A quantum dot of 18 unit cubes in three layers

Layer 1:
· · A B ·
· · · · ·
· · C D ·
· · · · ·

Layer 2:
· E F G ·
· H I J K
· L M N ·
O P · Q ·

Layer 3:
· · · · ·
· · · · ·
· · R · ·
· · · · ·

Layers are stacked along z, with x to the right and y up the page. Bound the lowest eigenvalue λ of the continuum −∇² in the union of A to R, with ψ = 0 on its surface. Then bound the probabilities of some well-occupied cubes.

Bounds, including those on probabilities, are rounded outwards (lower ones down, upper ones up). Gaps and the probabilities' ranges come from the printed bounds.

Enlarging the dot lowers λ, so the enclosing 5×4×3 box gives λ ≥ π²(1/25 + 1/16 + 1/9) ≥ 2.108. The ball of the same volume 18, with a radius just under 1.6258, lies lower too (Faber–Krahn), so λ ≥ π²/1.6258² ≥ 3.733. Along a wall-to-wall chord of length ℓ, the kinetic energy is at least π²/ℓ² per unit probability. Summed over the axis-parallel chords through a point, 1/ℓ² is 1/9 + 1/9 + 1/9 = 1/3 in M; 1/16 + 1/9 + 1/4 = 61/144 in G and N; 1/9 + 1/9 + 1/4 = 17/36 in F; 1/16 + 1/16 + 1 = 9/8 in H and J; 1/16 + 1/9 + 1 = 169/144 in E, I and L; 1/16 + 1/4 + 1 = 21/16 in P; and no less in A, B, C, D, K, O, Q and R. So λ ≥ π²/3 ≥ 3.289.

A plane section, which costs at least its own lowest level (certified separately), can replace two of the chords. Each cube then pays for its section and for the chord normal to it.

normal | sections and their lower bounds | a cheapest cube | λ ≥
x | ACFIMR 7.94; BDGJNQ 7.99; EHLP 10.48; K, O 19.73 | I: 7.94 + π²/16 | 8.55
y | CDLMNR 4.31; ABEFG 4.69; HIJK 10.48; OP 12.33; Q 19.73 | L: 4.31 + π²/16 | 4.92
z | EFGHIJKLMNOPQ 2.06; AB, CD 12.33; R 19.73 | M: 2.06 + π²/9 | 3.15

The inscribed 3×3×1 box EFGHIJLMN gives λ ≤ 11π²/9 ≤ 12.07. A better trial state mixes the normalized ground states of four boxes, each extended by zero: u₁ on EFGHIJLMN (3×3×1, level 12.07), u₂ on ABFG (2×1×2, level 14.81), u₃ on CDMN (2×1×2, level 14.81) and u₄ on CMR (1×1×3, level 20.84). Where they overlap, (∫uᵢuⱼ, ∫∇uᵢ·∇uⱼ) is (0.174, 0.812) for u₁u₂ and u₁u₃; (0.183, 0.605) for u₁u₄; (0.486, 6.54) for u₃u₄. These are rounded to the safe side, and ψ = 10u₁ + 3u₂ + 3u₃ + u₄ has ∫ψ² ≥ 146.456 and ∫|∇ψ|² ≤ 1643.2, so λ ≤ 11.22.

Hersch's method gives each shared face its own number p, and adds p∫ψ² over that face to the energy on one side and −p∫ψ² on the other, which changes nothing in total. Each cube then separates into intervals with these Robin coefficients at their ends (∞ at walls), and λ is at least the lowest cube's level. The table gives each interval's two coefficients and its ground state, with rounded constants and coordinates measured within the cube, and adds up the exact levels, each rounded down.

cube | x ends: ground state | y | z | level ≥
A | (∞, 0.4): sin(1.79x) | (∞, ∞): sin(πy) | (∞, −2): sinh(1.92z) | 3.20 + 9.86 − 3.67 = 9.39
B | (−0.4, ∞): sin(1.26(1−x)) | (∞, ∞): sin(πy) | (∞, −1.6): sinh(1.43z) | 1.59 + 9.86 − 2.04 = 9.41
C | (∞, 0.1): sin(1.63x) | (∞, ∞): sin(πy) | (∞, −1.9): sinh(1.80z) | 2.66 + 9.86 − 3.24 = 9.28
D | (−0.1, ∞): sin(1.50(1−x)) | (∞, ∞): sin(πy) | (∞, −1.8): sinh(1.68z) | 2.26 + 9.86 − 2.82 = 9.30
E | (∞, −1.5): sinh(1.29x) | (−0.6, ∞): sin(1.05(1−y)) | (∞, ∞): sin(πz) | −1.66 + 1.10 + 9.86 = 9.30
F | (1.5, 0.3): cos(1.16x − 0.91) | (0.1, ∞): sin(1.63(1−y)) | (2, ∞): sin(2.29(1−z)) | 1.35 + 2.66 + 5.23 = 9.24
G | (−0.3, ∞): sin(1.35(1−x)) | (0.1, ∞): sin(1.63(1−y)) | (1.6, ∞): sin(2.20(1−z)) | 1.82 + 2.66 + 4.83 = 9.31
H | (∞, −1.2): sinh(0.790x) | (−0.3, 0.6): sin(0.330(1−y) + 0.50) | (∞, ∞): sin(πz) | −0.63 + 0.10 + 9.86 = 9.33
I | (1.2, 0.4): cos(1.14x − 0.81) | (−1.2, −0.1): cosh(1.39(1−y) − 0.072) | (∞, ∞): sin(πz) | 1.31 − 1.93 + 9.86 = 9.24
J | (−0.4, 3.2): sin(0.875(1−x) + 0.27) | (−0.9, −0.1): cosh(1.15(1−y) − 0.087) | (∞, ∞): sin(πz) | 0.76 − 1.32 + 9.86 = 9.30
K | (−3.2, ∞): sinh(3.19(1−x)) | (∞, ∞): sin(πy) | (∞, ∞): sin(πz) | −10.18 + 9.86 + 9.86 = 9.54
L | (∞, −1.6): sinh(1.43x) | (2.6, 0.3): sin(1.32y + 0.47) | (∞, ∞): sin(πz) | −2.04 + 1.75 + 9.86 = 9.57
M | (1.6, 0.4): cos(1.23x − 0.92) | (∞, 1.2): sin(2.09y) | (1.9, 3.2): sin(1.85(1−z) + 0.52) | 1.51 + 4.37 + 3.41 = 9.29
N | (−0.4, ∞): sin(1.26(1−x)) | (3.2, 0.9): sin(1.61y + 0.47) | (1.8, ∞): sin(2.25(1−z)) | 1.59 + 2.60 + 5.04 = 9.23
O | (∞, −3.2): sinh(3.19x) | (∞, ∞): sin(πy) | (∞, ∞): sin(πz) | −10.18 + 9.86 + 9.86 = 9.54
P | (3.2, ∞): sin(2.48(1−x)) | (∞, −2.6): sinh(2.57y) | (∞, ∞): sin(πz) | 6.15 − 6.61 + 9.86 = 9.40
Q | (∞, ∞): sin(πx) | (∞, −3.2): sinh(3.19y) | (∞, ∞): sin(πz) | 9.86 − 10.18 + 9.86 = 9.54
R | (∞, ∞): sin(πx) | (∞, ∞): sin(πy) | (−3.2, ∞): sinh(3.19(1−z)) | 9.86 + 9.86 − 10.18 = 9.54

Hence λ ≥ 9.23, set by N, which beats the planes' 8.55. Subdividing tightens this. Each row below uses the optimal p on its grid for the lower bound, and Rayleigh–Ritz with piecewise triquadratic functions for the upper one. Graded parts grow as 1:3:5 from both ends.

parts per side | numbers p | functions | lower | upper | gap/upper | time
1 | 23 | 47 | 9.30 | 10.54 | 12% | 10 ms
2 equal | 308 | 711 | 9.51 | 10.35 | 8.1% | 50 ms
4 equal | 2960 | 7343 | 9.84 | 10.25 | 4.0% | 0.7 s
4 graded | 2960 | 7343 | 9.95 | 10.22 | 2.6% | 0.7 s
6 graded | 10548 | 26807 | 10.06 | 10.20 | 1.4% | 6.3 s

Add a potential ±v where the ground state has probability P. As a trial state it gives λ(±v) ≤ λ ± vP, so with λ ≤ 10.20, Hersch's lower bounds on λ(+v) and λ(−v) confine P.

place | v | λ(+v) ≥ | λ(−v) ≥ | proved range of P | best trial state
M | 2 | 10.41 | 9.22 | 10.5% to 49.0% | 28.6%
I | 5 | 10.59 | 8.55 | 7.8% to 33.0% | 19.3%
N | 5 | 10.38 | 8.56 | 3.6% to 32.8% | 14.3%